Handy–Bessis bounds for the potential −3/r − 4r + r⁴ (two dimensions, ℓ = 1)

A particle in two dimensions has H = p² + V(r), with V = −3/r − 4r + r⁴ and ħ = 2m = 1. Its angular momentum is ℓ = 1. Bound the lowest level of this sector, E₀.

Bounds, including derived ones, are rounded outwards (lower ones down, upper ones up). Widths come from the printed numbers.

The reduced radial function u obeys −u″ + Uu = Eu, with U = 0.75r⁻² − 3r⁻¹ − 4r + r⁴, and vanishes at the origin like r^(3/2). The lowest state has no node, so μₜ = ∫rᵗ Gu dr, with G = r^(3/2), are the moments of a positive measure. For a test function Gh, (H − E)Gh = GR with
  R = −h″ − 3r⁻¹h′ + (r⁴ − 4r − 3r⁻¹ − E)h.
At E = E₀, ∫GRu dr = 0. Taking h = rᵗ gives
  μₜ₊₄ − 4μₜ₊₁ − Eμₜ − 3μₜ₋₁ − t(t + 2)μₜ₋₂ = 0
With μ₀ = 1, in terms of E, μ₁, μ₋₁, μ₂ and μ₃,
  μ₄ = E + 4μ₁ + 3μ₋₁
  μ₅ = 3 + Eμ₁ + 3μ₋₁ + 4μ₂
  μ₆ = 8 + 3μ₁ + Eμ₂ + 4μ₃
  μ₇ = 4E + 31μ₁ + 12μ₋₁ + 3μ₂ + Eμ₃

Their Hankel matrix must be positive, also when weighted by r⁻¹. For instance,
  μ₂μ₄ − μ₃² = Eμ₂ + 4μ₁μ₂ + 3μ₂μ₋₁ − μ₃² ≥ 0
  μ₃μ₅ − μ₄² = −E² − 8Eμ₁ + 3μ₃ − 6Eμ₋₁ − 16μ₁² + Eμ₁μ₃ − 24μ₁μ₋₁ + 4μ₂μ₃ + 3μ₃μ₋₁ − 9μ₋₁² ≥ 0
Where that fails, some h has R > 0, which the integral above forbids at E₀. At E = −3,
  h = r⁴ − 10r³ + 70r² − 200r + 192
  h′ = 4r³ − 30r² + 140r − 200
  h″ = 12r² − 60r + 140
  R = r⁸ − 10r⁷ + 70r⁶ − 204r⁵ + 235r⁴ − 313r³ + 1016r² − 1428r + 616 + 24r⁻¹
R is positive for r > 0, with minimum 1.4 at r ≈ 1.15. As h > 0 too, the local energy E + R/h exceeds E, and E₀ > −3 (Barta).
At E = −1.7,
  h = r⁴ − 6r³ + 10r² + 1.3r − 10.7
  h′ = 4r³ − 18r² + 20r + 1.3
  h″ = 12r² − 36r + 20
  R = r⁸ − 6r⁷ + 10r⁶ − 2.7r⁵ + 15r⁴ − 53.2r³ + 5.8r² + 105.01r − 102.09 + 28.2r⁻¹
R is positive for r > 0, with minimum 0.14 at r ≈ 1.57. Here h changes sign at r ≈ 2.09. Kept only where h < 0, so that hR < 0, the test function is a trial state of energy below E, so E₀ < −1.7.
The table has the best bounds found as more moments are used, each with an exactly checked h. Diagonalization guides the search for E. The interval's width is relative to the first excitation energy in this sector, E₁ − E₀ ≈ 7.57.

moments up to | matrix size | E₀ | width | seconds
r⁴ | 3 | none | — | 0.02
r⁶ | 4 | ≥ −4.9 | — | 0.03
r⁸ | 5 | [−2.8, −1.81] | 0.13 | 0.03
r¹⁰ | 6 | [−2.18, −1.83] | 0.046 | 0.04
r¹² | 7 | [−2.18, −2.104] | 0.010 | 0.04
r¹⁴ | 8 | [−2.1208, −2.104] | 0.0022 | 0.05
r¹⁶ | 9 | [−2.1208, −2.1174] | 4.5×10⁻⁴ | 0.06
r²⁰ | 11 | [−2.11814, −2.118007] | 1.8×10⁻⁵ | 0.09
r²⁴ | 13 | [−2.1180366, −2.1180316] | 6.6×10⁻⁷ | 0.1
r²⁸ | 15 | [−2.11803289, −2.11803271] | 2.4×10⁻⁸ | 0.3

With moments up to r¹⁰: without the matrix weighted by r⁻¹, only E₀ ≥ −2.33 is found. Any positive factor may multiply both the measure and the test function, which changes the recursion. With moments up to r¹⁰, and factors scaled to the diagonalized state's size:

factor | E₀ | width
exp(−0.8r) | [−2.30, −1.99] | 0.041
exp(−2r) | [−2.26, −1.96] | 0.040
exp(−5r) | [−2.51, −1.92] | 0.078
exp(−0.4r²) | [−2.18, −2.102] | 0.010
exp(−r²) | [−2.127, −2.087] | 0.0053
exp(−2r²) | [−4.3, −1.72] | 0.34

With the factor exp(−r²),
  R = −h″ + (4r − 3r⁻¹)h′ + (r⁴ − 4r² − 4r + 8 − 3r⁻¹ − E)h
  μₜ₊₄ − 4μₜ₊₂ − 4μₜ₊₁ + [4(t + 2) − E]μₜ − 3μₜ₋₁ − t(t + 2)μₜ₋₂ = 0
At E = −2.3,
  h = r⁴ − 10r³ + 30r² − 26r + 25.6
  h′ = 4r³ − 30r² + 60r − 26
  h″ = 12r² − 60r + 60
  R = r⁸ − 10r⁷ + 26r⁶ + 10r⁵ − 28.1r⁴ − 242r³ + 556.6r² − 414.2r + 101.68 + 1.2r⁻¹
R is positive for r > 0, with minimum 0.40 at r ≈ 0.708. Also h > 0, so E₀ > −2.3.
At E = −2.04,
  h = r⁴ − 8.6r² + 8.6r − 13
  h′ = 4r³ − 17.2r + 8.6
  h″ = 12r² − 17.2
  R = r⁸ − 12.6r⁶ + 4.6r⁵ + 47.44r⁴ − 3r³ − 161.544r² + 198.544r − 87.52 + 13.2r⁻¹
R is positive for r > 0, with minimum 0.046 at r ≈ 0.418. Here h changes sign at r ≈ 2.68, so E₀ < −2.04.

moments up to | E₀ with this factor | width | seconds
r⁴ | none | — | 0.01
r⁶ | [−3.6, −0.5] | 0.41 | 0.03
r⁸ | [−2.28, −2.06] | 0.029 | 0.04
r¹⁰ | [−2.127, −2.087] | 0.0053 | 0.04
r¹² | [−2.1203, −2.1139] | 8.5×10⁻⁴ | 0.05
r¹⁴ | [−2.1186, −2.11794] | 8.7×10⁻⁵ | 0.07
r¹⁶ | [−2.118043, −2.11794] | 1.4×10⁻⁵ | 0.09
r²⁰ | [−2.1180337, −2.1180322] | 2.0×10⁻⁷ | 0.1

Together, these bounds put E₀ in [−2.11803289, −2.11803271]. E₀ is concave in the coefficient of r in V, with slope ⟨r⟩. The same method gives E₀ ≥ −2.7278972 at −4.6 and E₀ ≥ −1.5202807 at −3.4. The chords to E₀ ≤ −2.11803271 at −4 put ⟨r⟩ in [0.996, 1.017], and diagonalization gives 1.006.

Let E* be the lowest level for ℓ = 2. With test functions r^(5/2) exp(−r²) h,
  R = −h″ + (4r − 5r⁻¹)h′ + (r⁴ − 4r² − 4r + 12 − 3r⁻¹ − E)h
  μₜ₊₄ − 4μₜ₊₂ − 4μₜ₊₁ + [4(t + 3) − E]μₜ − 3μₜ₋₁ − t(t + 4)μₜ₋₂ = 0
  μ₄ = −12 + E + 4μ₁ + 3μ₋₁ + 4μ₂
  μ₅ = 3 − 16μ₁ + Eμ₁ + 5μ₋₁ + 4μ₂ + 4μ₃
  μ₆ = −36 + 4E + 19μ₁ + 12μ₋₁ − 4μ₂ + Eμ₂ + 4μ₃
At E = 1.1,
  h = r⁴ − 10r³ + 29r² − 22r + 27
  h′ = 4r³ − 30r² + 58r − 22
  h″ = 12r² − 60r + 58
  R = r⁸ − 10r⁷ + 25r⁶ + 14r⁵ − 22.1r⁴ − 260r³ + 526.1r² − 312.8r + 12.3 + 29r⁻¹
R is positive for r > 0, with minimum 0.64 at r ≈ 1.35. Also h > 0, so E* > 1.1.
At E = 1.44,
  h = r⁴ − r³ − 4r² + 3.5r − 9
  h′ = 4r³ − 3r² − 8r + 3.5
  h″ = 12r² − 6r − 8
  R = r⁸ − r⁷ − 8r⁶ + 3.5r⁵ + 37.56r⁴ − 23.56r³ − 81.24r² + 119.96r − 57.54 + 9.5r⁻¹
R is positive for r > 0, with minimum 0.030 at r ≈ 1.14. Here h changes sign at r ≈ 2.56, so E* < 1.44.
Moments up to r²⁰ put E* in [1.38100399, 1.3810058], and E* − E₀ in [3.49903670, 3.49903869].